Bounds on BeLiH⁶⁺ (line with spacings R and 3R/2, R = 1 bohr) carried over from other molecules

Two electrons move in the continuum around fixed nuclei: Be, Li and H lie on a line in that order, with spacings R and 3R/2, where R = 1. In atomic units Ĥ = h₁ + h₂ + 1/r₁₂, with h = −∇²/2 − 4/r_Be − 3/r_Li − 1/r_H. Energies omit the nuclear repulsion, 12/1 + 3/1.5 + 4/2.5 = 15.6. The point group is C∞v, of whose rotations about the z axis only multiples of 45° are used to sort the states. How well do certified results for other charges and sizes bound the energy E of its lowest singlet and triplet, with no new integral?

Bounds are rounded outwards (lower ones down, upper ones up), with L/κ and its weighted sum rounded down and the cost of missing charge up. Percentages come from the printed numbers.

Let another molecule have the certified lower bound L, and fit on some of these centres when enlarged κ times. Scaling gives κT − ΣZ/r + 1/r₁₂ ≥ L/κ with its charges Z, where T is the kinetic energy. From a library of solved molecules of comparable charge and size, a linear program picks some, with weights w that use no more repulsion than Ĥ has (Σw ≤ 1), and leave a share t = 1 − Σwκ ≥ 0 of T. If charges totalling z are missing once w is rounded down, they and tT are bounded like a hydrogenic atom, which costs z²/t for singlets and 5z²/(8t) for triplets. Then E is at least Σ wL/κ less that cost. Each row names a molecule, its charges and the centres that it is put on, and κ is the first two centres' distance here over that in the molecule (rounded up if irrational).

singlets of diatomics | L | κ | Z at Be | Z at Li | Z at H | L/κ | w
Be₂⁶⁺ (4, 4) on Be, Li | −23.854 | 1/1 = 1 | 4 | 4 | 0 | −23.854 | 0.75
Be₂⁶⁺ (4, 4) on Be, H | −18.805 | 2.5/2.5 = 1 | 4 | 0 | 4 | −18.805 | 0.25
weighted sum |  | 1 | 4 | 3 | 1 | −22.5918 | 1

No charge is missing, so E ≥ −22.5918.

singlets of up to three centres | L | κ | Z at Be | Z at Li | Z at H | L/κ | w
LiHeH⁴⁺ (3, 2, 1) on Be, Li, H | −11.454 | 1/1.25 = 0.8 | 3 | 2 | 1 | −14.318 | 0.5
BeHe₂⁶⁺ (4, 2, 2) on Be, Li, H | −19.462 | 1/1 = 1 | 4 | 2 | 2 | −19.462 | 0.193
BeLiHe⁷⁺ (4, 3, 2) on Be, Li, H | −24.354 | 1/0.8 = 1.25 | 4 | 3 | 2 | −19.484 | 0.056
CB⁹⁺ (6, 5) on Be, Li | −51.191 | 1/0.6 = 5/3 | 6 | 5 | 0 | −30.715 | 0.056
C₂¹⁰⁺ (6, 6) on Be, Li | −50.861 | 1/0.8 = 1.25 | 6 | 6 | 0 | −40.689 | 0.193
weighted sum |  | 11971/12000 | 3.99 | 2.992 | 0.998 | −21.5793 | 0.998

With z = 0.01 + 0.008 + 0.002 and t = 29/12000, E ≥ −21.5793 − 0.1656 = −21.7449. From above, the library's best singlet trial function for this shape, that of LiHeH⁴⁺ (3, 2, 1) on Be, Li, H, with κ = 0.8, has T ≤ 6.838, 1/r₁₂ ≤ 1.384 and Σ1/r ≥ 4.883 at Be, 2.156 at Li and 0.710 at H, so E ≤ 6.838/0.8² + (1.384 − 4·4.883 − 3·2.156 − 0.710)/0.8 ≤ −20.973.

triplets of diatomics | L | κ | Z at Be | Z at Li | Z at H | L/κ | w
Be₂⁶⁺ (4, 4) on Be, Li | −22.842 | 1/1 = 1 | 4 | 4 | 0 | −22.842 | 0.75
Be₂⁶⁺ (4, 4) on Be, H | −18.805 | 2.5/2.5 = 1 | 4 | 0 | 4 | −18.805 | 0.25
weighted sum |  | 1 | 4 | 3 | 1 | −21.8328 | 1

No charge is missing, so E ≥ −21.8328.

triplets of up to three centres | L | κ | Z at Be | Z at Li | Z at H | L/κ | w
BeHe₂⁶⁺ (4, 2, 2) on Be, Li, H | −16.608 | 1/1 = 1 | 4 | 2 | 2 | −16.608 | 0.5
Be₂⁶⁺ (4, 4) on Be, Li | −22.842 | 1/1 = 1 | 4 | 4 | 0 | −22.842 | 0.5
weighted sum |  | 1 | 4 | 3 | 1 | −19.7250 | 1

No charge is missing, so E ≥ −19.7250. From above, the library's best triplet trial function for this shape, that of BLiH⁷⁺ (5, 3, 1) on Be, Li, H, with κ = 1.25, has T ≤ 19.525, 1/r₁₂ ≤ 1.210 and Σ1/r ≥ 6.403 at Be, 4.593 at Li and 1.319 at H, so E ≤ 19.525/1.25² + (1.210 − 4·6.403 − 3·4.593 − 1.319)/1.25 ≤ −19.104.

Solving this system directly shows the losses. In brackets is each bound's distance from the direct upper bound, relative to the ionization energy (the ion's ground energy, from a separate trial function, less this level's upper bound: −11.582 + 21.082 = 9.500 for ¹Σ⁺, −11.582 + 19.257 = 7.675 for ³Σ⁺):

spin | direct enclosure | direct, without electron repulsion | carried lower bounds | carried upper bound
singlet | [−21.0827733, −21.0827202] | −23.172 (22%) | −22.5918 (16%), −21.7449 (7.0%) | −20.973 (1.2%)
triplet | [−19.2573216, −19.2572845] | −20.261 (13%) | −21.8328 (34%), −19.7250 (6.1%) | −19.104 (2.0%)

The carried bounds alone put the triplet at least 1.2480 above the singlet.